Spin conditions in density-matrix bounds: the hydrazine radical cation (H₂NNH₂⁺) with N1–H1 at 1.5 Å, (7e, 7o)

The model geometry is planar D2h, with these bond lengths in Å: N1–N2 1.30; N1–H1, N1–H2, N2–H3, N2–H4 1.02. Angle: H1–N1–N2 120°. From there N1–H1 is set to 1.5 Å, the pieces moving rigidly. H is the Coulomb Hamiltonian of 7 electrons in the 7 natural orbitals of a ²A″ CASSCF/cc-pVDZ solution, with 5 inner orbitals (4 a′, 1 a″) kept full. This finite model is defined by its integrals in double precision, and its lower bounds say nothing about the continuum.

Orbitals (Cs labels; main atomic weights):
1 (a′): σ(N2–H4); N2 2p 48%, H4 1s 32%
2 (a′): σ(N1–H2); N1 2p 37%, H2 1s 32%
3 (a′): σ(N1–H1); N1 2p 52%, H1 1s 33%
4 (a″): π*(N1–N2); N1 2p 59%, N2 2p 40%
5 (a′): σ*(N1–H1); H1 1s 63%, N1 2p 23%
6 (a′): σ*(N1–H2); H2 1s 61%, N1 2p 21%
7 (a′): σ*(N2–H4); H4 1s 60%, N2 2p 21%

The determinant Φ with occupations |2221000⟩ and unpaired spins up lies at −110.8333 hartree. E is H's lowest doublet eigenvalue, in millihartree (mEh) from there, and −E will be called the correlation energy. How much does each way of imposing the spin tighten the lower bound, and can the bounds order the doublet and the quartet of this H?

Energy bounds are rounded outwards (lower ones down, upper ones up). The gaps and percentages that follow come from the printed numbers.

⟨H⟩ is linear in the one- and two-electron density matrices (the moments), so its minimum under conditions that every state obeys is a lower bound, here certified in interval arithmetic. The minimizing moments are called the optimum. With annihilators a, occupations n = a†a and their total N, ⟨B†B⟩ ≥ 0 for any linear combination B of monomials aa (D), a†a† (Q) or a†a (G). For aaa (T1) or a†aa (T2), the three-electron terms cancel in ⟨B†B + BB†⟩ ≥ 0. T2′ is ⟨B†B + CC†⟩ ≥ 0, where C is of type a†aa and B adds single annihilators to it.

Full CI (364 ²A″ functions) gives a state Ψ with the leading weights |2221000⟩ 0.946, |2201200⟩ 0.030, |0221002⟩ 0.0068, |2021020⟩ 0.0059, |2211100⟩ 0.0048, |2111110⟩ 0.0021 and occupations 1.984, 1.982, 1.931, 1.000, 0.069, 0.019, 0.017. Ψ proves E ≤ −77.490 and is numerically exact, so a lower bound's gap to that is its own slack. The lowest quartet (⁴A″, led by |2211100⟩ 0.975, |0211102⟩ 0.0069) is at most 218.535 and the lowest sextet (⁶A″, led by |2111110⟩ 0.972, |1211110⟩ 0.017) is at most 1051.3.

With only ⟨X(N − 7)⟩ = 0, for X = 1 or a†a, every spin is admitted. ⟨X(S_z − 1/2)⟩ = 0 admits every S ≥ 1/2. ⟨S²⟩ = 3/4 can also be put on spin-averaged moments. One can also fix ⟨S²⟩ together with any S_z of the doublet. In the top component, S_z = 1/2, which is Ψ's and has 4 ↑ and 3 ↓ electrons, ⟨S₋S₊⟩ = 3/4 − 1/2×3/2 = 0, so ⟨XS₊⟩ = 0 as well.

Lower bounds on E, with gaps over the correlation energy:
imposed | moments | DQG | DQG+T1 | DQG+T1+T2′ | seconds | ⟨S²⟩ at DQG
no spin | 437 | −85.20 (9.9%) | −78.954 (1.9%) | −77.627 (0.18%) | 0.1/0.2/1.9 | 0.79
S², averaged | 437 | −84.89 (9.5%) | −78.667 (1.5%) | −77.626 (0.18%) | 0.2/0.3/2.0 | 0.75
S_z = 1/2 alone | 1,107 | −80.03 (3.3%) | −78.012 (0.67%) | −77.537 (0.061%) | 0.8/1.4/9.2 | 0.75
S², S_z = 1/2, S₊ | 1,107 | −79.91 (3.1%) | −78.002 (0.66%) | −77.533 (0.055%) | 0.7/1.3/9.6 | 0.75

The top component closes 67% of the averaged DQG gap.

Even in the top component, the DQG optimum violates T1, for example on orbitals 2 [σ(N1–H2)], 4 [π*(N1–N2)] and 6 [σ*(N1–H2)]. Take B₁ = a₆↓a₆↑a₄↑ and B₂ = a₆↑a₄↓a₂↑ (braces are anticommutators).
rounded mean of | Ψ | DQG
{B₁†, B₁} = n₄↑n₆↑n₆↓ + (1−n₄↑)(1−n₆↑)(1−n₆↓) = 1 − n₄↑ − n₆↑ − n₆↓ + n₄↑n₆↑ + n₄↑n₆↓ + n₆↑n₆↓ | 0.0111 | 0.0089
{B₂†, B₂} = n₂↑n₄↓n₆↑ + (1−n₂↑)(1−n₄↓)(1−n₆↑) | 0.0012 | 0.0001
{B₁†, B₂} = −[n₆↑ + (1−n₆↑)]a†₄↑a†₆↓a₄↓a₂↑ = −a†₄↑a†₆↓a₄↓a₂↑ | −0.0025 | −0.0032
In the last column the cross term's size exceeds the Cauchy–Schwarz limit √(0.0089×0.0001) = 0.0009. For B = B₁ + 2B₂, ⟨B†B + BB†⟩ = 0.0089 + 4×0.0001 − 4×0.0032 = −0.0035, against 0.0059 in Ψ. Alone, this 2×2 block gives E ≥ −79.89, closing 0.8% of the gap.

There too, the DQG optimum violates T2, for example on orbitals 2 [σ(N1–H2)], 4 [π*(N1–N2)] and 6 [σ*(N1–H2)]. Take B₁ = a†₄↓a₆↓a₆↑ and B₂ = a†₄↑a₆↑a₂↑.
rounded mean of | Ψ | DQG
{B₁†, B₁} = (1−n₄↓)n₆↑n₆↓ + n₄↓(1−n₆↑)(1−n₆↓) = n₄↓ − n₄↓n₆↑ − n₄↓n₆↓ + n₆↑n₆↓ | 0.0111 | 0.0089
{B₂†, B₂} = n₂↑(1−n₄↑)n₆↑ + (1−n₂↑)n₄↑(1−n₆↑) | 0.0012 | 0.0002
{B₁†, B₂} = −[n₆↑ + (1−n₆↑)]a†₄↑a†₆↓a₄↓a₂↑ = −a†₄↑a†₆↓a₄↓a₂↑ | −0.0025 | −0.0032
In the last column the cross term's size exceeds the Cauchy–Schwarz limit √(0.0089×0.0002) = 0.0013. For B = B₁ + 2B₂, ⟨B†B + BB†⟩ = 0.0089 + 4×0.0002 − 4×0.0032 = −0.0031, against 0.0059 in Ψ. Alone, this 2×2 block gives E ≥ −79.89, closing 0.8% of the gap.

With averaged moments, the DQG optimum violates T1, for example on orbitals 3 [σ(N1–H1)], 4 [π*(N1–N2)] and 5 [σ*(N1–H1)]. Take B₁ = a₄↑a₃↓a₃↑ and B₂ = a₅↑a₄↓a₃↑.
rounded mean of | averaged Ψ | DQG
{B₁†, B₁} = n₃↑n₃↓n₄↑ + (1−n₃↑)(1−n₃↓)(1−n₄↑) = 1 − n₃↑ − n₃↓ − n₄↑ + n₃↑n₃↓ + n₃↑n₄↑ + n₃↓n₄↑ | 0.496 | 0.498
{B₂†, B₂} = n₃↑n₄↓n₅↑ + (1−n₃↑)(1−n₄↓)(1−n₅↑) | 0.004 | 0.000
{B₁†, B₂} = [n₃↑ + (1−n₃↑)]a†₃↓a†₄↑a₅↑a₄↓ = a†₃↓a†₄↑a₅↑a₄↓ | −0.033 | −0.045
In the last column B₂ has a mean square of about zero, which by Cauchy–Schwarz leaves no room for such a cross term. For B = B₁ + 7B₂, ⟨B†B + BB†⟩ = 0.498 + 49×0.000 − 14×0.045 = −0.132, against 0.230 in the averaged Ψ.

The quartet is bounded with averaged moments and ⟨S²⟩ = 15/4. With the top component's bounds and the two trial energies, that encloses its height above the doublet.
conditions | quartet ≥ | at least | at most
DQG | 201.41 | 201.41 − (−77.490) = 278.900 | 218.535 − (−79.91) = 298.445
DQG+T1 | 217.332 | 217.332 − (−77.490) = 294.822 | 218.535 − (−78.002) = 296.537
DQG+T1+T2′ | 218.082 | 218.082 − (−77.490) = 295.572 | 218.535 − (−77.533) = 296.068
DQG proves that the doublet is the lower of the two in these orbitals, and the last rung pins the splitting to a width of 0.496, or 0.17% of the trial energies' difference.